Three lower bounds compared for a linear rotor in an axial field

(a) A linear rotor has H = L² + V with V = 2 cos θ + 2 cos²θ − cos³θ, in units of its rotational constant. E₀ is its lowest energy. Bound E₀ by a solvable potential, by a factorization and by Temple's inequality.
(b) As in (a), with V = 4 cos θ + 2 cos²θ − cos³θ.

Bounds are rounded outwards (lower ones down, upper ones up), and energy variances are rounded up. Gaps, percentages and ratios of misses come from the rounded numbers as printed.

(a) The ground state has no node, so work among functions of θ alone. Here ∇²ψ = ψ″ + ψ′ cot θ, with weight sin θ. With c = cos θ ∈ [−1, 1], V = −c³ + 2c² + 2c.

Without V, level n is n(n + 1). Since
  V + 21/50 = −c³ + 2c² + 2c + 21/50 = (c + 2/5)²(12/5 − c) + (2/5)(c + 3/10)² ≥ 0
min–max gives E₀ ≥ −21/50.

For real W(θ), integrating ‖ψ′ + Wψ‖² by parts gives H = A†A + U, with A = d/dθ + W and U = V + div W − W², where div W = W′ + W cot θ. As A†A ≥ 0, E₀ ≥ inf U, and a number lies under U if the difference can be written with no negative term. With W = (bc + a) sin θ, U = b²c⁴ + (2ab − 1)c³ + (a² − b² + 3b + 2)c² + (−2ab + 2a + 2)c − a² − b, and inf U is largest near a = −0.562 and b = −0.717. For W = (−7c/10 − 17/30) sin θ,
  div W = −21c²/10 − 17c/15 + 7/10 and W² = −49c⁴/100 − 119c³/150 + 38c²/225 + 119c/150 + 289/900
  U = 49c⁴/100 − 31c³/150 − 121c²/450 + 11c/150 + 341/900
  U − 8/25 = (49/100)(c² − 31c/147 − 1/3)² + (529/14700)(c + 98/1587)² + 1538/357075 ≥ 0
so E₀ ≥ 8/25 = 0.32.

Let E₁ be the next level in this sector. Without V, level n is n(n + 1). Since
  V + 21/50 = −c³ + 2c² + 2c + 21/50 = (c + 2/5)²(12/5 − c) + (2/5)(c + 3/10)² ≥ 0
min–max gives E₁ ≥ 2 − 21/50 = 79/50 > 25/16. If E₁ ≥ ρ, then (H − E₀)(H − ρ) ≥ 0, so a state of mean energy η < ρ and variance σ² gives Temple's bounds η − σ²/(ρ − η) ≤ E₀ ≤ η.

For ψ = 1 − c/2 − c²/6, Hψ = c⁵/6 + c⁴/6 − 7c³/3 + c + 1/3. Averaging over the normalized measure, ⟨cⁿ⁺²⟩/⟨cⁿ⟩ = (n + 1)/(n + 3) and odd moments vanish, so ⟨c²⟩ = 1/3, ⟨c⁴⟩ = 1/5, ⟨c⁶⟩ = 1/7, ⟨c⁸⟩ = 1/9 and ⟨c¹⁰⟩ = 1/11. Then
  ‖ψ‖² = ⟨c⁴/36 + c³/6 − c²/12 − c + 1⟩ = 1/180 − 1/36 + 1 = 44/45
  (ψ, Hψ) = ⟨−c⁷/36 − c⁶/9 + 17c⁵/36 + 4c⁴/3 − 5c³/2 − 5c²/9 + 5c/6 + 1/3⟩ = −1/63 + 4/15 − 5/27 + 1/3 = 377/945
  ‖Hψ‖² = ⟨c¹⁰/36 + c⁹/18 − 3c⁸/4 − 7c⁷/9 + 52c⁶/9 + 4c⁵/9 − 41c⁴/9 − 14c³/9 + c² + 2c/3 + 1/9⟩ = 1/396 − 1/12 + 52/63 − 41/45 + 1/3 + 1/9 = 107/385
so η = (377/945)/(44/45) = 377/924 and σ² = (107/385)/(44/45) − (377/924)² < 0.118. Thus E₀ ≥ 377/924 − 0.118/(25/16 − 377/924) > 0.305.

So 0.320 ≤ E₀ ≤ 0.409, a gap of 11% of the zero-point energy (0.813). Numerically (uncertified) E₀ ≈ 0.3967. On the same scale the lower bounds −0.420, 0.320 and 0.305 miss it by 100%, 9.4% and 11%, and the upper by 1.5%. Here the factorization comes 0.0917/0.0767 ≈ 1.2 times closer than Temple's inequality.

(b) With c = cos θ ∈ [−1, 1], V = −c³ + 2c² + 4c.

Without V, level n is n(n + 1). Since
  V + 3/2 = −c³ + 2c² + 4c + 3/2 = (c + 2/3)²(10/3 − c) + 1/54 ≥ 0
min–max gives E₀ ≥ −3/2.

With W = a sin θ, U = −c³ + (a² + 2)c² + (2a + 4)c − a², and inf U is largest near a = −0.590. For W = −(1/2) sin θ,
  div W = −c and W² = 1/4 − c²/4
  U = −c³ + 9c²/4 + 3c − 1/4
  U + 17/16 = −c³ + 9c²/4 + 3c + 13/16 = (c + 1/2)²(13/4 − c) ≥ 0
so E₀ ≥ −17/16 > −1.063.

Without V, level n is n(n + 1). Since
  V + 3/2 = −c³ + 2c² + 4c + 3/2 = (c + 2/3)²(10/3 − c) + 1/54 ≥ 0
min–max gives E₁ ≥ 2 − 3/2 = 1/2.

For ψ = 1 − c + c²/4, Hψ = −c⁵/4 + 3c⁴/2 − 2c³ − c²/2 + 2c − 1/2. Averaging over the normalized measure, ⟨cⁿ⁺²⟩/⟨cⁿ⟩ = (n + 1)/(n + 3) and odd moments vanish, so ⟨c²⟩ = 1/3, ⟨c⁴⟩ = 1/5, ⟨c⁶⟩ = 1/7, ⟨c⁸⟩ = 1/9 and ⟨c¹⁰⟩ = 1/11. Then
  ‖ψ‖² = ⟨c⁴/16 − c³/2 + 3c²/2 − 2c + 1⟩ = 1/80 + 1/2 + 1 = 121/80
  (ψ, Hψ) = ⟨−c⁷/16 + 5c⁶/8 − 9c⁵/4 + 27c⁴/8 − c³ − 21c²/8 + 5c/2 − 1/2⟩ = 5/56 + 27/40 − 7/8 − 1/2 = −171/280
  ‖Hψ‖² = ⟨c¹⁰/16 − 3c⁹/4 + 13c⁸/4 − 23c⁷/4 + 3c⁶/2 + 33c⁵/4 − 37c⁴/4 + 9c²/2 − 2c + 1/4⟩ = 1/176 + 13/36 + 3/14 − 37/20 + 3/2 + 1/4 = 26671/55440
so η = (−171/280)/(121/80) = −342/847 and σ² = (26671/55440)/(121/80) − (342/847)² < 0.156. Thus E₀ ≥ −342/847 − 0.156/(1/2 + 342/847) > −0.577.

So −0.577 ≤ E₀ ≤ −0.403, a gap of 16% of the zero-point energy (1.06). Numerically (uncertified) E₀ ≈ −0.4211. On the same scale the lower bounds −1.500, −1.063 and −0.577 miss it by 102%, 61% and 15%, and the upper by 1.7%. Here Temple's inequality comes 0.6419/0.1559 ≈ 4.1 times closer than the factorization.